The spin of six strongly repelling electrons on a seven-site cluster with 13 bonds

The seven sites have one orbital each, and the 13 bonds are 1–2–…–7, 1–7, 2–7, 3–5, 3–6, 3–7, 4–6 and 5–7. The Hamiltonian is H = −t Σ hᵢⱼ + U Σ nᵢ↑nᵢ↓, where hᵢⱼ = Σσ (c†ᵢσ cⱼσ + h.c.) hops along a bond. Here t = −1, so energies are in units of |t|.

This finite Hubbard model holds six electrons, and E(S) is its lowest energy with total spin S. Which spin does the ground state have at large U, and from which U on can that be proved?

Each U that suffices for the proof is rounded up, as are bounds marked ≤, and any U up to which a trial state wins is rounded down. Ratios and percentages come from the printed numbers.

The one-electron levels are −1.86576, −1.69536, −1, −0.59247, −0.35169, 1.52464 and 3.98064. The fully polarized state fills the lowest six, for an energy of −3.9806 at any U. There is one hole, and the product of the matrix elements −t is positive around every loop, so Nagaoka's theorem puts that state among the lowest at U = ∞. Let T be the hopping, P project on states with no doubly occupied site, and Q = 1 − P. At U = ∞ only PTP is left.

S | multiplets in P | in Q | lowest of T | lowest of PTP
0 | 35 | 455 | −9.1222 | −3.4940
1 | 63 | 525 | −8.7147 | −3.8308
2 | 35 | 105 | −7.3710 | −3.9291
3 | 7 | 0 | −3.9806 | −3.9806

The septet wins at U = ∞, and since that state feels no repulsion, its energy E* ≈ −3.9806 is an upper bound at every U. For another spin, let γ be the height of PTP above E*, and κ the depth of T below E*, so that Q(H − E*)Q ≥ U − κ. With B = QTP, the Schur complement shows that this spin lies above E* once U > κ + ‖B(PTP − E*)⁻¹B†‖, and more crudely once U > κ + ‖B‖²/γ. For S = 2 the crude value is about 3.3904 + 16.92/0.0515. Keeping all of QHQ gives the exact U at which the spin passes E*. Each value is rounded up and verified (0.2 s in all), and covers every larger U.

S | κ | γ | ‖B‖² | U that suffices: crude | with the resolvent | with all of QHQ
0 | 5.1416 | 0.4866 | 26.24 | 59.1 | 29.1 | 22.7
1 | 4.7341 | 0.1498 | 23.06 | 159 | 51.4 | 45.7
2 | 3.3904 | 0.0515 | 16.92 | 332 | 76.5 | 72.3

So the ground state is a septet for every U ≥ 72.3. The crude test asks for 4.6 times that, and the resolvent for 1.06 times. Trial states show where full polarization fails. Moving the top electron to the lowest orbital with its spin reversed gains 3.3904, and costs U times the double occupancy Σ⟨nᵢ↑⟩⟨nᵢ↓⟩ = 0.6582×0.1114 + 0.6407×0.0011 + 0.7692×0.0675 + 0.7328×0.2110 + 2×0.7491×0.0892 + 0.7009×0.4306 ≈ 0.716. A Gutzwiller factor g on the doubly occupied amplitudes trades one for the other.

g | ⟨T⟩ − E* ≤ | double occupancy ≤ | beats E* for U <
1 | −3.3903 | 0.71601 | 4.73
0.7 | −3.2101 | 0.55266 | 5.80
0.5 | −2.7040 | 0.38662 | 6.99
0.3 | −1.6027 | 0.18495 | 8.66
0.2 | −0.7881 | 0.09162 | 8.60
0.1 | 0.1460 | 0.02460 | never

The best state with one reversed spin beats E* up to U = 72.2. The threshold for full polarization therefore lies between 72.2 and 72.3. The table's best Gutzwiller state gets to 12% of the latter. Uncertified values of E(S) − E*, for the spins that depend on U, are:

U | S = 0 | S = 1 | S = 2
2 | −2.978 | −2.989 | −2.146
5 | −1.555 | −1.595 | −1.064
10 | −0.620 | −0.692 | −0.474
20 | −0.066 | −0.215 | −0.176
50 | 0.269 | 0.014 | −0.025
100 | 0.379 | 0.083 | 0.015
200 | 0.433 | 0.116 | 0.034

Other electron numbers N < 7 go the same way.

N | E* | other S | κ | γ | ‖B‖² | U with the resolvent | with all of QHQ
2 | −3.5611 (S = 1) | 0 | 0.1704 | 0.2242 | 16.57 | 4.6 | 0.87
3 | −4.5611 (S = 3/2) | 1/2 | 0.8658 | 0.1161 | 18.30 | 19.7 | 16
4 | −5.1536 (S = 2) | 0 | 1.9686 | 0.1967 | 24.41 | 25.7 | 20.9
4 | the same | 1 | 1.2733 | 0.0586 | 18.63 | 53 | 48.9
5 | −5.5053 (S = 5/2) | 1/2 | 2.6169 | 0.2506 | 24.27 | 23.4 | 18.4
5 | the same | 3/2 | 1.5141 | 0.1229 | 18.38 | 23.6 | 19.6